Effective mass along ∇x from the ground state's density, in a body-centred tetragonal lattice with space group I4/mcm

In the infinite continuum, H = −∇² + (∇²√ρ)/√ρ has ground state √ρ, where

ρ = 1 + 0.6 C₁
C₁ = sin 2x sin y cos z − sin x sin 2y cos z

The coordinates are the phases of the reciprocal basis vectors, in which ∇² = ∂x² + ∂y² + 1.5∂z². For small k along ∇x the lowest band is φ|k|². Bound φ = m/m*, which is also a mean-field condensate's superfluid fraction at this density.

Bounds and percentage ranges are rounded outwards (lower limits down, upper ones up). Percentages come from the printed numbers.

For periodic u, the state √ρ exp(iκ(x + u)) has energy κ²J, where J = ⟨ρ|∇(x + u)|²⟩ is a mean over the cell. The best u is exact to order κ², so φ = min J. Subdividing the cell proves 0.07 ≤ ρ ≤ 1.93, so φ ≥ 0.07. By Cauchy–Schwarz, any conserved current also gives a lower bound. A uniform one gives φ ≥ 1/⟨1/ρ⟩ ≥ 0.85, and straight streamlines (Leggett) the mean of each line's harmonic mean, φ ≥ 0.87. At fixed x, ρ averages to 1, so no u(x) improves on φ ≤ 1.

Any u has a residual r = ∇·ρ∇(x + u), and correcting it would lower J by exactly ⟨r (−∇·ρ∇)⁻¹ r⟩. Replacing ρ there by its extremes puts the minimum between J − R/0.07 and J − R/1.93, where R = ⟨r (−∇²)⁻¹ r⟩. These 18 waves are needed, with −∇²f = tf:

wave | t | mean square
f₁ = cos 2x sin y cos z | 6.5 | 1/8
f₂ = cos x sin 2y cos z | 6.5 | 1/8
f₃ = sin x cos y | 2 | 1/4
f₄ = sin 2x | 4 | 1/2
f₅ = sin x cos y cos 2z | 8 | 1/8
f₆ = sin 3x cos y | 10 | 1/4
f₇ = sin 2x cos 2z | 10 | 1/4
f₈ = sin x cos 3y | 10 | 1/4
f₉ = sin 4x | 16 | 1/2
f₁₀ = sin 3x cos y cos 2z | 16 | 1/8
f₁₁ = sin x cos 3y cos 2z | 16 | 1/8
f₁₂ = sin 3x cos 3y | 18 | 1/4
f₁₃ = sin 4x cos 2y | 20 | 1/4
f₁₄ = sin 2x cos 4y | 20 | 1/4
f₁₅ = sin 4x cos 2z | 22 | 1/4
f₁₆ = sin 3x cos 3y cos 2z | 24 | 1/8
f₁₇ = sin 4x cos 2y cos 2z | 26 | 1/8
f₁₈ = sin 2x cos 4y cos 2z | 26 | 1/8

∇x·∇C₁ = 2 f₁ − f₂. So u = 0 has r = 1.2 f₁ − 0.6 f₂ and R = 1.2²×(1/8)/6.5 + 0.6²×(1/8)/6.5 ≈ 0.03462, giving 0.505 ≤ φ ≤ 0.983, which gains nothing from below. Next vary u in f₁ and f₂.

−∇·(C₁∇f₁) = (1/8) f₃ + (1/2) f₅ − (5/8) f₆ − (5/8) f₈ + f₉ − f₁₀ − f₁₁ + (9/8) f₁₂ − (5/4) f₁₃ + (11/8) f₁₅ + (3/2) f₁₆ − (13/8) f₁₇
−∇·(C₁∇f₂) = (1/8) f₃ − (1/4) f₄ + (1/2) f₅ + (5/8) f₆ − (5/8) f₇ − (5/8) f₈ + f₁₀ − f₁₁ − (9/8) f₁₂ + (5/4) f₁₄ − (3/2) f₁₆ + (13/8) f₁₈

With coefficients c₁ and c₂, J = 1 − 0.3 c₁ + 0.15 c₂ + 0.8125 c₁² + 0.8125 c₂². Near its minimum, u = 0.18 f₁ − 0.09 f₂ has J ≈ 0.9654 and
r = 0.03 f₁ − 0.015 f₂ − 0.00675 f₃ − 0.0135 f₄ − 0.027 f₅ + 0.10125 f₆ − 0.03375 f₇ + 0.03375 f₈ − 0.108 f₉ + 0.162 f₁₀ + 0.054 f₁₁ − 0.18225 f₁₂ + 0.135 f₁₃ + 0.0675 f₁₄ − 0.1485 f₁₅ − 0.243 f₁₆ + 0.1755 f₁₇ + 0.08775 f₁₈.
Then R ≈ 0.00246 (its largest parts being 19% from f₁₂, 15% from f₉ and 13% from f₁₆), so 0.930 ≤ φ ≤ 0.965. The best u has the symmetry of ∇x·∇ρ, and all such waves up to a cutoff give:

symmetrized waves in u | J ≤ | φ ≥ | φ ≤ | width/(1 − φ) | time
5 with t ≤ 6.5 | 0.966 | 0.929 | 0.965 | 94% | 0.9 ms
11 with t ≤ 10.5 | 0.966 | 0.932 | 0.964 | 84% | 0.7 ms
25 with t ≤ 20 | 0.964 | 0.948 | 0.963 | 39% | 14 ms
59 with t ≤ 38.5 | 0.9623 | 0.9595 | 0.9622 | 7.1% | 2 ms
134 with t ≤ 66.5 | 0.96194 | 0.96144 | 0.96192 | 1.3% | 16 ms
298 with t ≤ 118.5 | 0.961875 | 0.961788 | 0.961872 | 0.22% | 46 ms
571 with t ≤ 184 | 0.961864 | 0.961847 | 0.961864 | 0.045% | 0.1 s

So 1.039648 ≤ m*/m ≤ 1.039667. Second order in ρ − 1 gives 1 − 0.03462, which is provably too high, by 9.2% to 9.3% of 1 − φ. Along ∇z, φ lies in [0.9776, 0.9777], so that direction is lighter.

Changing the modulation gives:

ρ | second order | certified φ
1 + 0.3 C₁ | 0.9913 | [0.9911, 0.9912]